Valence bonds for a Heisenberg magnet on a graph of six sites and eight bonds

Site i has spin sᵢ and spin vector Sᵢ (ħ = 1). Enclose the lowest level E₀ of total spin 0, for
  (a) H = 2S₁·S₂ + S₂·S₃ + 2S₂·S₄ + S₃·S₅ + S₃·S₆ + 2S₄·S₅ + 2S₄·S₆ + S₅·S₆, with all spins 1/2
  (b) H = 2S₁·S₂ + S₂·S₃ + S₂·S₄ + S₃·S₅ + S₃·S₆ + S₄·S₅ + S₄·S₆ + 2S₅·S₆, with all spins 1/2
  (c) H = 3S₁·S₂ + S₂·S₃ + S₂·S₄ + S₃·S₅ + S₃·S₆ + S₄·S₅ + S₄·S₆ + 3S₅·S₆, with all spins 1/2

Bounds, including those on percentages, are rounded outwards (lower ones down, upper ones up). Percentages come from the rounded numbers as printed.

(a) Let (i j) be the singlet ↑ᵢ↓ⱼ − ↓ᵢ↑ⱼ. A basis is a = (1 2)(3 4)(5 6), b = (1 6)(2 3)(4 5), c = (1 2)(3 6)(4 5), d = (1 4)(2 3)(5 6), e = (1 6)(2 5)(3 4). The operator Tᵢⱼ = ½ − 2Sᵢ·Sⱼ is 1 minus the swap, and crossed bonds reduce by (1 3)(2 4) = (1 2)(3 4) + (1 4)(2 3). It turns a, b, c, d, e into
  T₁₂: 2a, −c, 2c, −a, −a
  T₂₃: −d, 2b, −b, 2d, −b
  T₂₄: a + d, b + e, −a − b − d − e, a + d, b + e
  T₃₅: a + c, b + e, a + c, −a − b − c − e, b + e
  T₃₆: −c, −c, 2c, a + b + c + d + e, a + b + c + d + e
  T₄₅: −c, 2b, 2c, −b, −b
  T₄₆: a + c, b + d, a + c, b + d, −a − b − c − d
  T₅₆: 2a, −d, −a, 2d, −a
Here H = 3 + K/2 with K = −2T₁₂ − T₂₃ − 2T₂₄ − T₃₅ − T₃₆ − 2T₄₅ − 2T₄₆ − T₅₆, and
  Ka = −11a − d
  Kb = −11b + 3c − d − 3e
  Kc = 3b − 13c + 2d + 2e
  Kd = −9d
  Ke = 4a + b + c + d − 4e

The characteristic polynomial is x⁵ + 48x⁴ + 890x³ + 7948x² + 33989x + 55044 = (x + 9)(x + 11)(x³ + 28x² + 231x + 556). At x = −15.23 − u, x³ + 28x² + 231x + 556 is −(u³ + 17.69u² + 73.9787u + 0.0914…), which has no zero for u ≥ 0, and at x = −15.22 it has the other sign, about 0.65. The factor x + 11 vanishes at −11 and x + 9 vanishes at −9. So the lowest root lies between −15.23 and −15.22. Hence −4.615 ≤ E₀ ≤ −4.61. The best single pairing, (1 2)(3 5)(4 6), has −15/4, so resonance supplies between 18% and 19% of E₀.

(b) Here H = 5/2 + K/2 with K = −2T₁₂ − T₂₃ − T₂₄ − T₃₅ − T₃₆ − T₄₅ − T₄₆ − 2T₅₆, and
  Ka = −11a
  Kb = −7b + 3c + d − 2e
  Kc = a + 2b − 10c + d + e
  Kd = a − 9d
  Ke = 4a − 3e

The characteristic polynomial is x⁵ + 40x⁴ + 614x³ + 4472x² + 15225x + 19008 = (x + 3)(x + 9)(x + 11)(x² + 17x + 64). The lowest root is −17/2 − √33/2 ≈ −11.3723. Hence E₀ = −7/4 − √33/4 ≈ −3.1861. The best single pairing, (1 2)(3 4)(5 6), has −3, so resonance supplies about 5.8% of E₀.

(c) Here H = 3 + K/2 with K = −3T₁₂ − T₂₃ − T₂₄ − T₃₅ − T₃₆ − T₄₅ − T₄₆ − 3T₅₆, and
  Ka = −15a
  Kb = −7b + 4c + 2d − 2e
  Kc = 2a + 2b − 12c + d + e
  Kd = 2a − 11d
  Ke = 6a − 3e

The characteristic polynomial is x⁵ + 48x⁴ + 870x³ + 7316x² + 27873x + 37620 = (x + 3)(x + 11)(x + 15)(x² + 19x + 76). The factor x² + 19x + 76 first vanishes at −19/2 − √57/2 ≈ −13.27. The lowest root is −15. Hence E₀ = −9/2 = −4.5. The best single pairing, (1 2)(3 4)(5 6), has −9/2, and is exact.